Cutting the anion of [12]annulene into fragments: lower bounds in the Hubbard model

The neutral parent is C₁₂H₁₂, with the SMILES C1=CC=CC=CC=CC=CC=C1. Its 12 carbons, numbered in that order, have one π orbital each, and the 12 bonds are 1–2–…–12 and 1–12. The Hamiltonian is H = −t Σ hᵢⱼ + U Σ nᵢ↑nᵢ↓, where hᵢⱼ = Σσ (c†ᵢσ cⱼσ + h.c.) hops along a bond. Here t = 1 and U = 6, so energies are in units of t.

We bound E₀, the lowest energy of this finite lattice model with 13 π electrons, using interacting pieces of at most four atoms.

Bounds are rounded outwards (lower ones down, upper ones up). Gaps and percentages come from the printed numbers.

From above, the best determinant found gives 1.284 and a Lanczos vector of spin 1/2 over 731,808 determinants gives E₀ ≤ −0.452, with a hopping energy of −10.1. For a lower bound, put xᵢ = nᵢ − 1 and qᵢ = xᵢ²/2. Since Σxᵢ = 1, the on-site terms equal 6Σqᵢ + 3, and any multiple μ(Σxᵢ − 1) can be subtracted. If H is cut into pieces, E₀ is at least the sum of their lowest eigenvalues, each taken over all electron numbers N and spins S (Anderson's bound).

Start with the stars (an atom and its neighbours). Each term is shared equally among those of the 12 pieces that contain it. Here μ = 1.8, which leaves a constant of 4.8. Like pieces share a row.

piece | how many | N, S | energy ≥
−0.5(h₁₂ + h₂₃) + 2(q₁ + q₂ + q₃) − 0.6(x₁ + x₂ + x₃) | 12 | 3, 1/2 | −0.619

So E₀ ≥ 4.8 − 12×0.619 = −2.628. The pieces' ground states disagree: ⟨q₁⟩ is 0.057 in {1, 2, 3} but 0.100 in {1, 2, 12} (the symmetry-averaged trial state has 0.092). Moving a little of a term to the piece where it contributes the higher energy raises the sum.

The next table tunes the shares, then adds a free-electron piece that spans the whole graph (its minimum is −Σ|one-electron levels|), and then lets overlapping pieces trade terms Sᵢ·Sⱼ, xᵢxⱼ and longer hops that cancel in the sum. Each entry has its own tuned μ.

pieces | how many | atoms in each | equal | tuned | free piece | trades | gap/hopping energy | seconds
bonds | 12 | 2 | −6.01 | −6.01 | −5.38 | −5.38 | 49% | 0.1
stars | 12 | 3 | −2.57 | −2.25 | −2.25 | −2.25 | 18% | 0.3
connected sets of four | 12 | 4 | −2.19 | −1.58 | −1.58 | −1.58 | 11% | 0.5

For the connected sets of four, the three steps remove 35%, 0% and 0% of the equal shares' gap.

Here is a whole certificate on the connected sets of four, with the shares from the column “tuned” rounded. Here μ = 1.79, which leaves a constant of 4.79. Copies are images under the symmetries of H. A piece's slack is its mean in the symmetry-averaged trial state less its bound.

piece | copies | N, S | energy ≥ | slack
−0.27(h₁₂ + h₃₄) − 0.46h₂₃ + 0.72(q₁ + q₄) + 2.28(q₂ + q₃) − 0.26(x₁ + x₄) − 0.635(x₂ + x₃) | 12 | 4, 0 | −0.531 | 0.094

So E₀ ≥ 4.79 − 12×0.531 = −1.582. The best entry in the table of all the cuts gives −1.58 ≤ E₀ ≤ −0.452.